15 spin-polarized electrons on Haldane's sphere at 2l = 31 with Coulomb repulsion in graphene's n = 1 level

N = 15 spin-polarized electrons share the 32 orbitals of one Landau level on a sphere, a finite shell with l = 31/2. That is one flux quantum above the value 2l = (7/3) N − 5 of Jain's ν = 3/7 state. With n_m the number of pairs of angular momentum 2l − m (m odd), and Haldane's pseudopotentials V_m as coefficients,
H = 0.5248 n₁ + 0.3185 n₃ + 0.2478 n₅ + 0.2126 n₇ + 0.1907 n₉ + 0.1757 n₁₁ + 0.1648 n₁₃ + 0.1565 n₁₅ + 0.1502 n₁₇ + 0.1452 n₁₉ + 0.1414 n₂₁ + 0.1384 n₂₃ + 0.1362 n₂₅ + 0.1347 n₂₇ + 0.1337 n₂₉ + 0.1333 n₃₁.
These are the rounded values for 1/r (in units of e²/εℓ) in graphene's n = 1 level (equal parts of n = 0 and n = 1), with r the chord in magnetic lengths ℓ and radius √15. There is no neutralizing background. Bound the ground-state energy E.

Bounds are rounded outwards (lower ones down, upper ones up), and the certificate's constant down. Gaps come from the printed numbers.

The 16 numbers n_m ≥ 0 sum to 105. Spread evenly over the pair states they give 24.950, the mean energy of all 5.7×10⁸ states. The occupations 10000111111000000001111111000001 of the L_z orbitals give E ≤ 23.569. An unrestricted determinant (0.5 s) gives E ≤ 23.401. Gaps to the best upper bound are given as shares of the 1.549 gained below that mean.

Minimizing ⟨H⟩ over mean n_m, under conditions that every state obeys, bounds E from below. The rank-k density multipole has the square G_k = 15 + 2 Σ R_k(m) n_m ≥ 0, where the 6j symbol in R_k(m) = 32(−1)^m{31/2 31/2 31−m; 31/2 31/2 k} makes it a polynomial in x = (31 − m)(32 − m)/511.5 − 1: R₁ = x, R₂ = (1023 x² + 2 x − 341)/680.
With G₁ alone, the minimum 19.455 has n₉ ≈ 67.11 and n₁₁ ≈ 37.89, where R₁ ≈ −0.011, −0.179 and G₁ = 0. Dually, with rounded multipliers, every V_m ≥ 0.1916 + 0.0892 R₁, and Σ R_k n_m ≥ −7.5, so E ≥ 105·0.1916 − 7.5·0.0892 ≥ 19.449.
With G₁ and G₂ alone, the minimum 21.036 has n₅ ≈ 20.68, n₇ ≈ 58.92 and n₃₁ ≈ 25.40, where R₂ ≈ −0.292, −0.456, 1.000 and G₁ = G₂ = 0. Dually, again with rounded multipliers, every V_m ≥ 0.2136 + 0.1331 R₁ + 0.0528 R₂, so E ≥ 105·0.2136 − 7.5·0.1859 ≥ 21.033.
With G₁, …, G₃ alone, the minimum 22.049 has n₃ ≈ 13.54, n₅ ≈ 41.85, n₁₇ ≈ 32.54 and n₁₉ ≈ 17.06, where R₃ ≈ −0.374, −0.435, 0.376, 0.207 and G₁ = G₂ = G₃ = 0.
With G₁, …, G₄ alone, the minimum 22.362 has n₃ ≈ 25.40, n₅ ≈ 20.40, n₁₃ ≈ 22.61, n₁₅ ≈ 26.43 and n₃₁ ≈ 10.15, where R₄ ≈ −0.413, −0.076, 0.024, −0.233, 1.000 and G₁ = G₂ = G₃ = G₄ = 0.
Each row gives the bound, and the multipole that its minimum violates most, both from unrounded n_m.
conditions | E ≥ | gap | worst multipole | time
G_k, k ≤ 1 | 19.455 | 255% | G₂ = −87 | <1 ms
G_k, k ≤ 2 | 21.036 | 153% | G₃ = −84 | <1 ms
G_k, k ≤ 3 | 22.049 | 87% | G₄ = −43 | 2 ms
G_k, k ≤ 4 | 22.362 | 67% | G₂₅ = −28 | 2 ms
G_k, k ≤ 5 | 22.437 | 62% | G₁₃ = −15 | 3 ms
G_k, k ≤ 6 | 22.437 | 62% | G₁₃ = −15 | 3 ms
G_k, k ≤ 8 | 22.437 | 62% | G₁₃ = −15 | 8 ms
G_k, k ≤ 10 | 22.437 | 62% | G₁₃ = −16 | 6 ms
G_k, k ≤ 12 | 22.437 | 62% | G₁₃ = −16 | 8 ms
G_k, k ≤ 16 | 22.447 | 62% | all ≥ 0 | 10 ms
Onsager's choice, subtracting the potential's own multipole expansion, gives 22.322 (gap 70%).

A rounded certificate for the full linear program subtracts
0.1023 G₁ + 0.0724 G₂ + 0.0426 G₃ + 0.0188 G₄ + 0.0051 G₅ + 0.0015 G₁₁ + 0.0024 G₁₂ + 0.0027 G₁₃ + 0.0017 G₁₄ + 0.0008 G₁₅
from H, leaving the constant −3.754500 and pair energies ≥ 0.249451. So E ≥ 105·0.249451 − 3.754500 ≥ 22.437. The best trial state's excess of 0.964 over that sits, by unrounded values, in n₁ (23%), G₃ (20%), G₂ (19%), G₄ (13%), G₁ (10%) and G₅ (4%), with the other 11% in smaller terms. The unrounded certificate, which isn't printed, proves the stronger 22.447.

For cubic O, O†O + OO† has no three-body part, so it constrains the n_m too. Its positivity for O = a†a†a† (T1: 42 blocks up to 5×5, 80 ms) gives 22.702 (gap 45%). Adding O = a†a†a (T2: 46 blocks up to 16×16, 0.2 s) gives 22.861 (gap 35%). In all, 22.861 ≤ E ≤ 23.401, with the lower bound from the run with T2, whose own certificate isn't printed.

The mean n_m for m ≤ 19 at each optimum, and the structure factor from all the unrounded n_m (uncertified):
m | x | spread evenly | linear program | + T1, T2 | best trial
1 | 0.82 | 12.91 | 0 | 3.83 | 6.96
3 | 0.59 | 12.07 | 30.27 | 20.41 | 15.94
5 | 0.37 | 11.22 | 7.72 | 12.11 | 12.62
7 | 0.17 | 10.37 | 0 | 7.24 | 8.26
9 | −0.01 | 9.53 | 12.32 | 8.30 | 8.70
11 | −0.18 | 8.68 | 11.96 | 10.04 | 10.16
13 | −0.33 | 7.83 | 15.61 | 9.82 | 9.62
15 | −0.47 | 6.99 | 2.28 | 8.18 | 7.52
17 | −0.59 | 6.14 | 5.73 | 6.16 | 5.59
19 | −0.70 | 5.29 | 0 | 4.72 | 4.69
G_k/15 for k = 1, …, 12, linear program: 0, 0, 0, 0, 0, 1.15, 3.48, 1.59, 0.93, 0.47, 0, 0.
+ T1, T2: 0.00, 0.04, 0.12, 0.24, 0.43, 1.57, 1.63, 1.16, 0.85, 0.62, 0.45, 0.33.
Best trial: 0.06, 0.17, 0.31, 0.44, 0.56, 1.09, 1.35, 0.76, 0.71, 0.65, 0.57, 0.49.

Adding ⟨H⟩ ≤ 23.401 and extremizing each quantity proves that every ground state has 3.73 ≤ ⟨n₁⟩ ≤ 9.29, 5.91 ≤ ⟨n₃⟩ ≤ 22.04, 1.90 ≤ ⟨G₇⟩ ≤ 38.74 and G₁ ≤ 5.08. As L(L + 1) = 255.75 G₁, its angular momentum is L ≤ 71/2, out of a possible 255/2.